A waveguide of width 2 with four bulges

x | 0 | 6 | 8 | 10 | 12 | 13 | 15 | 18 | 20 | 26 | 30 | 31 | 37
ceiling | 2 | 3 | 1 | 3 | 3 | 1 | 2 | 1 | 4 | 1 | 4 | 4 | 2
floor | 0 | 0 | 0 | 0 | 0 | 0 | 0 | 0 | 0 | 0 | 0 | 0 | 0

Two hard walls run straight between these heights, and level beyond them. Bound the eigenvalues λₙ of −∇² below the continuum.

Bounds are rounded outwards (lower ones down, upper ones up), and all levels with the potential V are rounded down. Gaps and percentages come from the printed numbers.

The continuum's edge is π²/4 = 2.467401. A cross-section of width w costs at least V = π²/w², so the lowest level of −f″ + Vf is a lower bound. Trial states f(x) times the local transverse ground state instead see W = V + (π²(a² + ab + b²)/3 + (a − b)²/4)/w², where a and b are the floor's and ceiling's slopes. So every level of −f″ + Wf is an upper bound (Born–Huang).

x | w | a, b | Ww²
0 to 6 | 2 to 3 | 0, 1/6 | 109π²/108 + 1/144 = 9.968
6 to 8 | 3 to 1 | 0, −1 | 4π²/3 + 1/4 = 13.41
8 to 10 | 1 to 3 | 0, 1 | 4π²/3 + 1/4 = 13.41
10 to 12 | 3 | 0, 0 | π² = 9.870
12 to 13 | 3 to 1 | 0, −2 | 7π²/3 + 1 = 24.03
13 to 15 | 1 to 2 | 0, 1/2 | 13π²/12 + 1/16 = 10.75
15 to 18 | 2 to 1 | 0, −1/3 | 28π²/27 + 1/36 = 10.26
18 to 20 | 1 to 4 | 0, 3/2 | 7π²/4 + 9/16 = 17.83
20 to 26 | 4 to 1 | 0, −1/2 | 13π²/12 + 1/16 = 10.75
26 to 30 | 1 to 4 | 0, 3/4 | 19π²/16 + 9/64 = 11.86
30 to 31 | 4 | 0, 0 | π² = 9.870
31 to 37 | 4 to 2 | 0, −1/3 | 28π²/27 + 1/36 = 10.26

At the energy edge − κ², the solution that decays on the left starts with f′/f = κ. By Sturm, a level lies lower exactly if f has a node or ends with f′/f < −κ. In unit steps, integrate with each step's least V at κ = 1.3, and with its largest W at κ = 1.1. The integration carries unrounded values.

to x | w there | least V | f′/f | largest W | f′/f
1 | 13/6 | 2.102 | 1.165 | 2.492 | 1.110
2 | 7/3 | 1.813 | 1.036 | 2.123 | 0.956
3 | 5/2 | 1.579 | 0.917 | 1.831 | 0.797
4 | 8/3 | 1.388 | 0.808 | 1.595 | 0.641
5 | 17/6 | 1.229 | 0.705 | 1.402 | 0.483
6 | 3 | 1.097 | 0.607 | 1.242 | 0.315
7 | 2 | 1.097 | 0.578 | 3.352 | 1.348
8 | 1 | 2.467 | 1.228 | 13.409 | 3.483
9 | 2 | 2.467 | 1.294 | 13.409 | 3.486
10 | 3 | 1.097 | 0.729 | 3.352 | 1.515
11 | 3 | 1.097 | 0.613 | 1.097 | 0.517
12 | 3 | 1.097 | 0.580 | 1.097 | 0.224
13 | 1 | 1.097 | 0.570 | 24.029 | 4.8
14 | 3/2 | 4.386 | 1.855 | 10.755 | 3.085
15 | 2 | 2.467 | 1.334 | 4.780 | 1.898
16 | 5/3 | 2.467 | 1.303 | 3.695 | 1.575
17 | 4/3 | 3.553 | 1.652 | 5.773 | 2.116
18 | 1 | 5.552 | 2.177 | 10.263 | 2.998
19 | 5/2 | 1.579 | 1.029 | 17.834 | 4.1
20 | 4 | 0.617 | 0.412 | 2.853 | 1.374
21 | 7/2 | 0.617 | 0.169 | 0.878 | 0.364
22 | 3 | 0.806 | 0.168 | 1.195 | 0.219
23 | 5/2 | 1.097 | 0.397 | 1.721 | 0.522
24 | 2 | 1.579 | 0.787 | 2.689 | 1.114
25 | 3/2 | 2.467 | 1.253 | 4.780 | 1.854
26 | 1 | 4.386 | 1.882 | 10.755 | 3.079
27 | 7/4 | 3.223 | 1.576 | 11.861 | 3.256
28 | 5/2 | 1.579 | 0.982 | 3.873 | 1.661
29 | 13/4 | 0.934 | 0.585 | 1.898 | 0.922
30 | 4 | 0.617 | 0.257 | 1.123 | 0.397
31 | 4 | 0.617 | 0.068 | 0.617 | −0.283
32 | 11/3 | 0.617 | −0.095 | 0.763 | −1.332
33 | 10/3 | 0.734 | −0.153 | 0.924 | node
34 | 3 | 0.888 | −0.054 | 1.140 | –
35 | 8/3 | 1.097 | 0.247 | 1.443 | –
36 | 7/3 | 1.388 | 0.628 | 1.885 | –
37 | 2 | 1.813 | 0.956 | 2.566 | –

The first ends above −1.3 with no node, so no level is below 0.7774. The second has a node, so λ₁ ≤ 1.258. These and finer steps give these levels, where with V only the first is a bound:

step | levels with V | with W
1 | 0.8219, 1.013, 1.274, 1.407, 1.451, 1.762, 1.817, 1.982, 2.276, 2.320 | 1.035, 1.660, 1.690, 1.789, 2.276, 2.288, 2.4382
1/4 | 0.8696, 1.139, 1.370, 1.532, 1.577, 1.895, 2.057, 2.134, 2.4149 | 0.9573, 1.442, 1.526, 1.666, 1.916, 2.103, 2.304
1/32 | 0.8860, 1.184, 1.401, 1.565, 1.628, 1.938, 2.140, 2.177, 2.4503 | 0.9388, 1.387, 1.492, 1.634, 1.855, 2.054, 2.265

Cutting off a lead 1.5 widths down with a Robin wall of coefficient κ leaves a tail that costs at least its threshold minus κ². So λₙ is at least the smaller of that and the cut region's n-th level, which finite elements bound by Lehmann–Goerisch. The same functions, with tails that decay at the rate κ, give upper bounds. Binding is the edge minus the upper bound.

n | κ | lower | upper | binding/edge | gap/binding
1 | 1.241 | 0.926485 | 0.926486 | 62.5% | 6.5×10⁻⁵%
2 | 1.071 | 1.31819 | 1.31820 | 46.6% | 0.00087%
3 | 0.999 | 1.46913 | 1.46914 | 40.5% | 0.0010%
4 | 0.9227 | 1.61575 | 1.61576 | 34.5% | 0.0012%
5 | 0.8151 | 1.80282 | 1.80284 | 26.9% | 0.0030%
6 | 0.675 | 2.01163 | 2.01164 | 18.5% | 0.0022%
7 | 0.4758 | 2.24091 | 2.24092 | 9.18% | 0.0044%
8 | 0.3358 | 2.35460 | 2.35461 | 4.57% | 0.0089%
9 | 0.01104 | 2.467274 | 2.467279 | 0.0049% | 4.1%

Neumann cuts at x = 0 and 37 leave level 10 at or above 2.825, so exactly nine levels lie below the edge. Of the binding energies of the first eight, in steps of 1/32, V gives 103%, 112%, 107%, 106%, 126%, 116%, 145% and 257%, and W gives 99%, 94%, 98%, 98%, 92%, 91%, 89% and nothing.